Building a superpotential for a Coulomb-plus-logarithmic potential for bottomonium, one function at a time

In the continuum in three dimensions, H = −0.2∇² + V(r), in GeV and GeV⁻¹, for two quarks of mass 5, with V(r) = −0.3/r + 0.6 ln r. Bound the lowest level E with ℓ = 2 and with ℓ = 4 by factorizing H. Errors are relative to the kinetic energy.

Bounds are rounded outwards (lower ones down, upper ones up). Errors come from the printed numbers, unless stated otherwise.

For ℓ = 2 and any φ(r), let A = d/dr − 3/r + φ. On reduced radial functions H = 0.2A†A + L, where L = V + 0.2(φ′ + 6φ/r − φ²), so E ≥ inf L (Barta), as A†A ≥ 0. If the solution of Au = 0 has a finite norm and energy, it gives the upper bound ⟨L⟩. Maximizing inf L is a convex problem. Of 27 candidate terms, each step adds the one that does best and can be rounded and proved in interval arithmetic, with near ties going to the shorter formula. A few of the others, picked by rank, are compared with it, using unrounded and uncertified optima. The tables give each step's bounds, L at a few radii, and the time to round and prove the lower bound. Errors are measured from the middle of the node count's interval.

1. Alone, a constant leaves an error of 12%. Using 1/(10 + r) instead would make it 1.5 times as large, and using e^(−0.1r) instead would make it 1.6 times as large. With φ = 1.4, L = 1.38/r − 0.392 + 0.6 ln r ≥ 0.707, tightest at r ≈ 2.3. Here u = r³ exp(−1.4r).
2. Adding 1/(5 + r) removes 94% of the error. That gain would be 99% as large with e^(−0.5r), 97% with r/(25 + r²) and under 1% with 1/r. With φ = 2.75 − 10.32/(5 + r), L = 3/r − 1.5125 + 0.6 ln r − 12.384/(r(5 + r)) + 11.352/(5 + r) − 19.23648/(5 + r)² ≥ 0.7479, tightest at r ≈ 2.1 and 5.9. Here u = r³ (5 + r)^(10.32) exp(−2.75r).
3. Adding r/(4 + r²) removes 94% of the error. That gain would be 99% as large with 1/(0.5 + r), 77% with e^(−0.2r) and under 1% with 1/r. With φ = 2.767 − 11.24/(5 + r) + 0.4048r/(4 + r²), L = 3.0204/r − 1.5312578 + 0.6 ln r − 13.488/(r(5 + r)) + 12.440432/(5 + r) + 0.56672/(4 + r²) − 0.44803264r/(4 + r²) − 23.01952/(5 + r)² + 1.8199808r/((5 + r)(4 + r²)) − 0.194692608r²/(4 + r²)² ≥ 0.7504, tightest at r ≈ 1.4, 2.8 and 4.4.
4. Adding r/√(0.25 + r²) removes 81% of the error. That gain would be 63% as large with r e^(−2r). With φ = 2.521 − 10.948/(5 + r) + 0.3117r/(4 + r²) + 0.233655r/√(0.25 + r²), φ′ = 10.948/(5 + r)² − 0.3117(2 + r)(r − 2)/(4 + r²)² + 0.46731/(1 + 4r²)^(3/2) and L ≥ 0.750527, tightest at r ≈ 1.1, 2.3 and 4.4.
5. Adding r/(0.25 + r²) removes 34% of the error. That gain would be 89% as large with r e^(−0.25r²). With φ = 2.48 − 10.6/(5 + r) + 0.243r/(4 + r²) + 0.2574r/√(0.25 + r²) − 0.03107r/(0.25 + r²), φ′ = 10.6/(5 + r)² − 0.243(2 + r)(r − 2)/(4 + r²)² + 0.5148/(1 + 4r²)^(3/2) + 0.12428(1 + 2r)(2r − 1)/(1 + 4r²)² and L ≥ 0.750537, tightest at r ≈ 2.2 and 4.0.

A validated node count gives 0.750556188 < E < 0.750556189, with a kinetic energy near 0.367.
step | lower | error | upper | error | L(0.8) | L(1.7) | L(2.4) | L(3.4) | L(5) | time
1 | 0.707 | 12% | 0.7579 | 2.0% | 1.199 | 0.738 | 0.708 | 0.748 | 0.850 | 10 ms
2 | 0.7479 | 0.72% | 0.750631 | 0.020% | 0.8201 | 0.7491 | 0.7483 | 0.7493 | 0.7483 | 50 ms
3 | 0.7504 | 0.043% | 0.75055714 | 0.00026% | 0.75728 | 0.75049 | 0.75043 | 0.75042 | 0.75046 | 0.1 s
4 | 0.750527 | 0.0080% | 0.7505561921 | 9.8×10⁻⁷% | 0.751039 | 0.750569 | 0.750529 | 0.750571 | 0.750591 | 0.3 s
5 | 0.750537 | 0.0052% | 0.7505561952 | 1.8×10⁻⁶% | 0.750569 | 0.750562 | 0.750541 | 0.750556 | 0.750742 | 0.3 s

Refitting without one term multiplies the final unrounded error by 91 (a constant), 29 (1/(5 + r)), 3.6 (r/(4 + r²)), 7.9 (r/√(0.25 + r²)) and 1.6 (r/(0.25 + r²)). At step 5 the dual optimum (uncertified), the lowest-energy distribution that these terms can't rule out, puts probabilities 0.0662, 0.6913 and 0.2425 at r ≈ 0.9980, 2.158 and 3.925. Its ⟨r⟩ ≈ 2.51 and ⟨V⟩ ≈ 0.383 compare with the true 2.51 and 0.383.

For ℓ = 4, L = V + 0.2(φ′ + 10φ/r − φ²).

1. Alone, a constant leaves an error of 7.5%. Using 1/(10 + r) instead would make it 1.7 times as large, and using e^(−0.1r) instead would make it 2.0 times as large. With φ = 1.3, L = 2.3/r − 0.338 + 0.6 ln r ≥ 1.068, tightest at r ≈ 3.8. Here u = r⁵ exp(−1.3r).
2. Adding 1/(5 + r) removes 99% of the error. That gain would be 99% as large with e^(−0.2r). With φ = 2.383 − 9.819/(5 + r), L = 4.466/r − 1.1357378 + 0.6 ln r − 19.638/(r(5 + r)) + 9.3594708/(5 + r) − 17.3187522/(5 + r)² ≥ 1.09308, tightest at r ≈ 2.6 and 4.7. Here u = r⁵ (5 + r)^(9.819) exp(−2.383r).
3. Adding r e^(−0.01r²) removes 59% of the error. That gain would be 98% as large with r e^(−0.1r). With φ = 2.534 − 10.655/(5 + r) − 0.01692r e^(−0.01r²), L = 4.768/r − 1.2842312 + 0.6 ln r − 0.037224e^(−0.01r²) + 0.017150112r e^(−0.01r²) + 0.00006768r²e^(−0.01r²) − 0.00005725728r²e^(−0.02r²) − 21.31/(r(5 + r)) + 10.799908/(5 + r) − 0.07211304r e^(−0.01r²)/(5 + r) − 20.574805/(5 + r)² ≥ 1.093221, tightest at r ≈ 2.6 and 4.7.

A validated node count gives 1.093318921 < E < 1.093318922, with a kinetic energy near 0.339.
step | lower | error | upper | error | L(2) | L(3) | L(4.1) | L(5.2) | L(7) | time
1 | 1.068 | 7.5% | 1.0978 | 1.3% | 1.228 | 1.088 | 1.070 | 1.094 | 1.158 | 8 ms
2 | 1.09308 | 0.070% | 1.0933204 | 0.00044% | 1.09406 | 1.09317 | 1.09315 | 1.09319 | 1.09571 | 50 ms
3 | 1.093221 | 0.029% | 1.09331910 | 0.000053% | 1.093908 | 1.093273 | 1.093254 | 1.093259 | 1.093829 | 0.1 s

At step 3 the dual optimum (uncertified), the lowest-energy distribution that these terms can't rule out, puts probabilities 0.258, 0.738 and 0.004 at r ≈ 2.60, 4.63 and 12.7. Its ⟨r⟩ ≈ 4.14 and ⟨V⟩ ≈ 0.755 compare with the true 4.14 and 0.754.

These factorizations alone put the excitation energy between 0.34266 and 0.34279.